Certifying the spin gap of a six-site piece of the triangular lattice in the attractive Hubbard model

The sites, with one orbital each, lie on a triangular grid:

 1   2   3
   4   5   6

The nine nearest-neighbour bonds are 1–2–3, 4–5–6, 1–4, 2–4, 2–5, 3–5 and 3–6. The Hamiltonian is H = −t Σ hᵢⱼ + U Σ nᵢ↑nᵢ↓, where hᵢⱼ = Σσ (c†ᵢσ cⱼσ + h.c.) hops along a bond. Here t = 1 and U = −4, so energies are in units of t.

For six electrons in this finite lattice model, E(S) is the lowest energy with total spin S. Which spin lies lowest, and by how much?

Bounds are rounded outwards (lower ones down, upper ones up, after a tiny safety margin that can shift even round values). Gaps and percentages come from the rounded numbers.

The one-electron levels are −3.182, −1.247, 0.445, 0.594, 1.588 and 1.802, so six free electrons close a shell below a gap of 0.149. Site by site, the frontier orbitals are (0.23, 0.42, 0.52, −0.52, −0.42, −0.23) at 0.445 and (0.64, −0.29, −0.08, −0.08, −0.29, 0.64) at 0.594. Lieb's theorem for attraction gives a singlet ground state, but not the size of the gap.

S | multiplets | free electrons | E(S) ≤ (numerical eigenvector)
0 | 175 | −7.97 | −16.207
1 | 189 | −7.82 | −14.025
2 | 35 | −4.98 | −8.557
3 | 1 | 0.00 | 0.001

The trial states suggest Δ = E(1) − E(0) ≈ 2.182, but a positive lower bound on Δ needs a lower bound on E(1) above −16.207. We minimize ⟨H⟩ over moments for which ⟨A†B⟩ is a positive semidefinite matrix, and verify the dual solution in interval arithmetic. The sector enters as ⟨A†Z⟩ = 0 for Z = Σnᵢ − 6 and the total Sᶻ − S and S⁺, which annihilate a multiplet's top state. Moments are averaged over the symmetry (1↔6, 2↔5, 3↔4). Rung 0 draws A and B from 1, cᵢσ, nᵢ, nᵢ↑nᵢ↓, cᵢ↑cᵢ↓ and the spins Sᵢ, and each later rung adds a family, all together with adjoints, spin-rotated images and i ↔ j.

rung | added | moments | seconds | E(0) ≥ | E(1) ≥ | Δ ≥ | Δ ≤
0 | – | 66 and 117 | 0.07 | −19.968 | −15.820 | 0.387 | 5.943
1 | nᵢ↓cᵢ↑ on the 6 sites | 90 and 165 | 0.08 | −16.959 | −14.438 | 1.769 | 2.934
2 | c†ⱼ↓cᵢ↑cᵢ↓ on the 9 bonds | 218 and 421 | 0.3 | −16.765 | −14.305 | 1.902 | 2.740
3 | nᵢcⱼ↑ on the 9 bonds | 390 and 761 | 0.9 | −16.360 | −14.148 | 2.059 | 2.335
4 | c†c and cc on all 15 pairs (the D, Q and G conditions) | 502 and 1087 | 2.4 | −16.303 | −14.092 | 2.115 | 2.278
5 | c†ₖ↓cᵢ↑cᵢ↓ on the 5 pairs i, k two bonds apart | 595 and 1279 | 3.4 | −16.285 | −14.075 | 2.132 | 2.260
6 | nᵢcₖ↑ on the 5 pairs i, k two bonds apart | 646 and 1391 | 4.5 | −16.275 | −14.065 | 2.142 | 2.250
7 | Sᶻᵢcⱼ↑ + S⁻ᵢcⱼ↓ on the 9 bonds | 900 and 1969 | 10 | −16.255 | −14.050 | 2.157 | 2.230

Rung 0 is the first to prove Δ > 0, and the last bracket is 3.3% as wide as the expected gap. For the other spins, rung 0 without the condition on S⁺ gives E(S) ≥ −8.984 for all S ≥ 2. So the ground state is a singlet, and these bounds put every other spin at least 2.157 higher. Here the sectors are small enough for verified Cholesky factorizations of H − E. With the numerical eigenvectors they give −16.2071 ≤ E(0) ≤ −16.2070 and −14.0257 ≤ E(1) ≤ −14.0256, so 2.1813 ≤ Δ ≤ 2.1815. The differences of each rung's two lower bounds, 2.521, 2.460, 2.212, 2.211, 2.210, 2.210 and 2.205 from rung 1 on, are only estimates. At rung 7, a rotation-invariant mixture with only ⟨S²⟩ ≥ 2 has 900 moments and gives E(1) ≥ −14.710, a loss of 0.660. Keeping Sᶻ = 1 but dropping the condition on S⁺ gives −14.050, with no loss at these digits.

Some uncertified moments at rung 7, beside the symmetry-averaged trial states', are:

moment | S = 0, optimum | S = 0, trial | S = 1, optimum | S = 1, trial
⟨Sᶻ₁⟩ | 0.000 | 0.000 | 0.184 | 0.184
⟨Sᶻ₂⟩ | 0.000 | 0.000 | 0.150 | 0.149
⟨Sᶻ₃⟩ | 0.000 | 0.000 | 0.166 | 0.167
⟨h₁₂⟩ | 0.711 | 0.691 | 0.830 | 0.832
⟨h₁₄⟩ | 0.773 | 0.775 | 0.878 | 0.880
⟨h₂₃⟩ | 0.735 | 0.721 | 0.878 | 0.883
⟨h₂₄⟩ | 0.732 | 0.747 | 0.694 | 0.696
⟨h₂₅⟩ | 0.666 | 0.695 | 0.553 | 0.557
electrons per orbital at 0.445 | 0.841 | 0.798 | 0.993 | 0.989
electrons per orbital at 0.594 | 1.046 | 1.084 | 1.006 | 1.014
electrons per orbital at 1.588 | 0.213 | 0.211 | 0.079 | 0.072
electrons per orbital at 1.802 | 0.208 | 0.214 | 0.110 | 0.106

For other values of U the first rungs give these lower bounds on Δ.

U | E(0) ≤ | E(1) ≤ | difference | rung 1 | rung 2 | rung 3 | rung 4 | rung 5 | rung 6 | rung 7
−8 | −26.591 | −21.286 | 5.305 | 4.594 | 4.802 | 5.062 | 5.130 | 5.163 | 5.194 | 5.226
−2 | −11.662 | −10.732 | 0.930 | 0.760 | 0.818 | 0.886 | 0.914 | 0.919 | 0.922 | 0.925
1 | −6.552 | −6.537 | 0.015 | −0.058 | −0.038 | −0.006 | 0.009 | 0.011 | 0.011 | 0.013
2 | −5.377 | −5.392 | −0.015 | −0.287 | −0.235 | −0.127 | −0.049 | −0.042 | −0.039 | −0.025
4 | −3.726 | −3.600 | 0.126 | −0.630 | −0.546 | −0.314 | −0.066 | −0.049 | −0.040 | 0.057
8 | −2.218 | −1.942 | 0.276 | −0.683 | −0.608 | −0.308 | −0.032 | −0.018 | −0.011 | 0.148
16 | −1.198 | −1.035 | 0.163 | −0.447 | −0.410 | −0.190 | −0.005 | 0.004 | 0.009 | 0.103